The third gap of the optical superlattice 2.5 cos 2x + 3 cos 4x − 3 cos 6x − 5 cos 8x

An atom on the infinite line has H = −d²/dx² + V with V = 2.5 cos 2x + 3 cos 4x − 3 cos 6x − 5 cos 8x, of period π, in recoil units. Bound the gap between bands 3 and 4.

Bounds are rounded outwards (lower ones down, upper ones up). Percentages, and bounds on the gap for this V, come from the printed numbers.

V is even, so by Floquet theory gap n lies between the levels aₙ and bₙ that grow out of cos nx and sin nx. Here they are a₃ and b₃, of antiperiod π. Subdividing the period proves V ≥ v = −8.71, against −13.5 from the amplitudes alone.

a₃ is the second level among cos x, cos 3x, cos 5x, …, where
V cos x = 1.25 cos x + 2.75 cos 3x − 4 cos 7x − 2.5 cos 9x
V cos 3x = 2.75 cos x − 1.5 cos 3x − 1.25 cos 5x + 1.5 cos 7x − 1.5 cos 9x − 2.5 cos 11x
V cos 5x = −1.25 cos 3x + 1.25 cos 7x + 1.5 cos 9x − 1.5 cos 11x − 2.5 cos 13x
V cos 7x = −4 cos x + 1.5 cos 3x + 1.25 cos 5x + 1.25 cos 9x + 1.5 cos 11x − 1.5 cos 13x − 2.5 cos 15x
V cos 9x = −2.5 cos x − 1.5 cos 3x + 1.5 cos 5x + 1.25 cos 7x + 1.25 cos 11x + 1.5 cos 13x − 1.5 cos 15x − 2.5 cos 17x
Twice the mean of f(H − E)g, for f and g up to cos 9x, is the matrix

  [2.25 − E, 2.75, 0, −4, −2.5]
  [2.75, 7.5 − E, −1.25, 1.5, −1.5]
  [0, −1.25, 25 − E, 1.25, 1.5]
  [−4, 1.5, 1.25, 49 − E, 1.25]
  [−2.5, −1.5, 1.5, 1.25, 81 − E]

At E = 8.527 its pivots in Gaussian elimination (exact in sign) are −6.28, 0.178, 7.68, 42.6 and −0.999. As two are negative, min–max gives a₃ < 8.527. On the omitted waves H − E ≥ q² + v − E, where q ≥ 11 is the wave number. So the Schur complement is at least the matrix minus Σ uuᵀ/(q² + v − E), with u each wave's column of couplings. For the lower bound take E = 8.472:

omitted | u | denominator
cos 11x | (0, −2.5, −1.5, 1.5, 1.25) | 121 − 8.71 − 8.472 = 103.818
cos 13x | (0, 0, −2.5, −1.5, 1.5) | 169 − 8.71 − 8.472 = 151.818
cos 15x | (0, 0, 0, −2.5, −1.5) | 225 − 8.71 − 8.472 = 207.818
cos 17x | (0, 0, 0, 0, −2.5) | 289 − 8.71 − 8.472 = 271.818

The entries that change are
(2, 2): −0.972 − 6.25/103.818 ≈ −1.032202
(2, 3): −1.25 − 3.75/103.818 ≈ −1.286121
(2, 4): 1.5 + 3.75/103.818 ≈ 1.536121
(2, 5): −1.5 + 3.125/103.818 ≈ −1.469899
(3, 3): 16.528 − 2.25/103.818 − 6.25/151.818 ≈ 16.465160
(3, 4): 1.25 + 2.25/103.818 − 3.75/151.818 ≈ 1.246972
(3, 5): 1.5 + 1.875/103.818 + 3.75/151.818 ≈ 1.542761
(4, 4): 40.528 − 2.25/103.818 − 2.25/151.818 − 6.25/207.818 ≈ 40.461433
(4, 5): 1.25 − 1.875/103.818 + 2.25/151.818 − 3.75/207.818 ≈ 1.228715
(5, 5): 72.528 − 1.5625/103.818 − 2.25/151.818 − 2.25/207.818 − 6.25/271.818 ≈ 72.464309

The pivots become −6.22, 0.183, 7.44, 42.7 and 0.520. As only one is negative, a₃ ≥ 8.472.

b₃ is the second level among sin x, sin 3x, sin 5x, …, where
V sin x = −1.25 sin x − 0.25 sin 3x + 3 sin 5x + sin 7x − 2.5 sin 9x
V sin 3x = −0.25 sin x + 1.5 sin 3x + 3.75 sin 5x + 1.5 sin 7x − 1.5 sin 9x − 2.5 sin 11x
V sin 5x = 3 sin x + 3.75 sin 3x + 1.25 sin 7x + 1.5 sin 9x − 1.5 sin 11x − 2.5 sin 13x
V sin 7x = sin x + 1.5 sin 3x + 1.25 sin 5x + 1.25 sin 9x + 1.5 sin 11x − 1.5 sin 13x − 2.5 sin 15x
V sin 9x = −2.5 sin x − 1.5 sin 3x + 1.5 sin 5x + 1.25 sin 7x + 1.25 sin 11x + 1.5 sin 13x − 1.5 sin 15x − 2.5 sin 17x
Up to sin 9x the matrix is

  [−0.25 − E, −0.25, 3, 1, −2.5]
  [−0.25, 10.5 − E, 3.75, 1.5, −1.5]
  [3, 3.75, 25 − E, 1.25, 1.5]
  [1, 1.5, 1.25, 49 − E, 1.25]
  [−2.5, −1.5, 1.5, 1.25, 81 − E]

At E = 9.61 its pivots are −9.86, 0.896, 1.24, 20.9 and −1.28. As two are negative, b₃ < 9.61. For the lower bound take E = 9.563:

omitted | u | denominator
sin 11x | (0, −2.5, −1.5, 1.5, 1.25) | 121 − 8.71 − 9.563 = 102.727
sin 13x | (0, 0, −2.5, −1.5, 1.5) | 169 − 8.71 − 9.563 = 150.727
sin 15x | (0, 0, 0, −2.5, −1.5) | 225 − 8.71 − 9.563 = 206.727
sin 17x | (0, 0, 0, 0, −2.5) | 289 − 8.71 − 9.563 = 270.727

The entries that change are
(2, 2): 0.937 − 6.25/102.727 ≈ 0.876159
(2, 3): 3.75 − 3.75/102.727 ≈ 3.713495
(2, 4): 1.5 + 3.75/102.727 ≈ 1.536505
(2, 5): −1.5 + 3.125/102.727 ≈ −1.469580
(3, 3): 15.437 − 2.25/102.727 − 6.25/150.727 ≈ 15.373632
(3, 4): 1.25 + 2.25/102.727 − 3.75/150.727 ≈ 1.247023
(3, 5): 1.5 + 1.875/102.727 + 3.75/150.727 ≈ 1.543132
(4, 4): 39.437 − 2.25/102.727 − 2.25/150.727 − 6.25/206.727 ≈ 39.369937
(4, 5): 1.25 − 1.875/102.727 + 2.25/150.727 − 3.75/206.727 ≈ 1.228536
(5, 5): 71.437 − 1.5625/102.727 − 2.25/150.727 − 2.25/206.727 − 6.25/270.727 ≈ 71.372892

The pivots become −9.81, 0.883, 1.30, 20.1 and 0.357. As only one is negative, b₃ ≥ 9.563.

So 1.036 ≤ b₃ − a₃ ≤ 1.138. With other numbers of waves in each sector:

waves | a₃ | b₃ | uncertainty/gap | time
2 | [8.37, 8.68] | [8.7, 10.6] | 203% | 2 ms
3 | [8.46, 8.60] | [9.55, 9.68] | 25% | 2 ms
4 | [8.46, 8.60] | [9.557, 9.645] | 21% | 2 ms
5 | [8.472, 8.527] | [9.563, 9.610] | 9.4% | 2 ms
6 | [8.47664, 8.47677] | [9.5663, 9.5692] | 0.28% | 2 ms
7 | [8.476650, 8.476702] | [9.566504, 9.566560] | 0.0099% | 4 ms
8 | [8.476650, 8.476701] | [9.566505, 9.566541] | 0.0080% | 2 ms
9 | [8.4766516, 8.4766598] | [9.5665062, 9.5665117] | 0.0013% | 2 ms
10 | [8.47665188, 8.47665190] | [9.56650634, 9.56650665] | 3.0×10⁻⁵% | 3 ms

The gap therefore lies in [1.08985444, 1.08985477].

Perturbatively, a₃ − b₃ is about twice the amplitude for scattering from wave number −3 to 3. Keeping only forward steps:
−3 → −1 → 1 → 3: 1.25×1.25×1.25/(8×8) ≈ 0.0305
−3 → −1 → 3: 1.25×1.5/8 ≈ 0.234
−3 → 1 → 3: 1.5×1.25/8 ≈ 0.234
−3 → 3: −1.5
Twice their sum is about −2.00, which is 1.84 times the true value.

Changing one amplitude:

amplitude of cos 8x | a₃ − b₃
5 | [−2.38, −2.37]
0 | [−1.77, −1.76]
−2.5 | [−1.43, −1.42]
−5 | [−1.09, −1.08]
−10 | [−0.524, −0.523]
−15 | [−0.134, −0.133]